Inner projections for a two-electron quantum dot, with screened Coulomb repulsion

Two electrons in ℝ² have H = ½(p₁² + p₂² + r₁² + r₂²) + V in oscillator units, with V = 10/(r + r³) at distance r. E is the lowest level with relative angular momentum 3 (a triplet) and an unexcited centre of mass.

Bounds are rounded outwards (lower ones down, upper ones up). Gaps come from the printed numbers.

Write the state as f(r) times the free r³ exp(−r²/4). On f, H = 5 + K + V, and means ⟨…⟩ have the weight r⁷ exp(−r²/2). Here Krᵏ = k rᵏ − k(k + 6) rᵏ⁻², so Kr = −7/r + r and Kr² = −16 + 2r². Its levels are 0, 2, 4, … ⟨Krᵏ⟩ = 0 and ⟨r⟩ = μ = (35/16)√(π/2) ≈ 2.741625 give ⟨r⁻¹⟩ = (1/7)μ, ⟨r²⟩ = 8, ⟨r³⟩ = 9μ, ⟨r⁴⟩ = 80, ⟨r⁵⟩ = 99μ, ⟨r⁶⟩ = 960 and ⟨r⁷⟩ = 1287μ.

Schwarz's inequality gives V ≥ |g⟩⟨g|/⟨g²/V⟩ for any g. Choosing g = (K − ε)f makes this weaker repulsion solvable: it lifts as many of K's levels above ε as the quadratic form G = ⟨fg⟩ + ⟨g²/V⟩ has negative directions. Try f = 1 + (10/7)r, with Kf = −10/r + (10/7)r and 1/V = (r + r³)/10:
⟨f²⟩ = ⟨1 + (20/7)r + (100/49)r²⟩ = 1 + (20/7)μ + 800/49 = 849/49 + (20/7)μ
⟨f Kf⟩ = ⟨−10/r − 100/7 + (10/7)r + (100/49)r²⟩ = −(10/7)μ − 100/7 + (10/7)μ + 800/49 = 100/49
⟨(r + r³)f²⟩ = ⟨r + (20/7)r² + (149/49)r³ + (20/7)r⁴ + (100/49)r⁵⟩ = μ + 160/7 + (1341/49)μ + 1600/7 + (9900/49)μ = 1760/7 + (11290/49)μ
⟨(r + r³)f Kf⟩ = ⟨−10 − (100/7)r − (60/7)r² − (600/49)r³ + (10/7)r⁴ + (100/49)r⁵⟩ = 250/7 + (3800/49)μ
⟨(r + r³)(Kf)²⟩ = ⟨100/r + (500/7)r − (1300/49)r³ + (100/49)r⁵⟩ = (100/7)μ + (500/7)μ − (11700/49)μ + (9900/49)μ = (2400/49)μ.
So G ≈ 15.469 − 74.826ε + 88.312ε², negative from 0.358 to 0.489. Hence E − 5 ≥ 0.489.

At ε = 0.525, one level must be lifted:
f = 1 + 2.5r − 0.14r²
g = −17.5/r + 1.715 + 1.1875r − 0.2065r²
⟨fg⟩ ≈ ⟨−17.5/r − 42.035 + 7.925r + 2.52215r² − 0.6825r³ + 0.02891r⁴⟩ ≈ −21.512
⟨g²/V⟩ ≈ ⟨30.625/r − 6.0025 + 26.7629r − 4.87244r² − 3.79194r³ + 1.08102r⁴ + 0.0744504r⁵ − 0.0490438r⁶ + 0.00426423r⁷⟩ ≈ 21.475.
G ≈ −0.037 < 0, so E − 5 ≥ 0.525. Bazley's projection on 1, 2, 4, 8 and 16 of K's eigenfunctions gives 0.364, 0.475, 0.5180, 0.52559 and 0.526263.

Building f from the first n of 1, r, r², …, with Rayleigh–Ritz in the same, encloses E − 5. Gaps are relative to V's shift of this level, about 0.526.
n | lower | upper | gap | time
2 | 0.517 | 0.528 | 2.1% | 50 ms
3 | 0.52580 | 0.52633 | 0.10% | 10 ms
4 | 0.526278 | 0.526299 | 0.0040% | 10 ms
6 | 0.5262887 | 0.5262976 | 0.0017% | 20 ms
8 | 0.52629595 | 0.52629679 | 0.00016% | 40 ms
12 | 0.5262967491 | 0.5262967523 | 6.1×10⁻⁷% | 70 ms
So 5.5262967491 ≤ E ≤ 5.5262967523.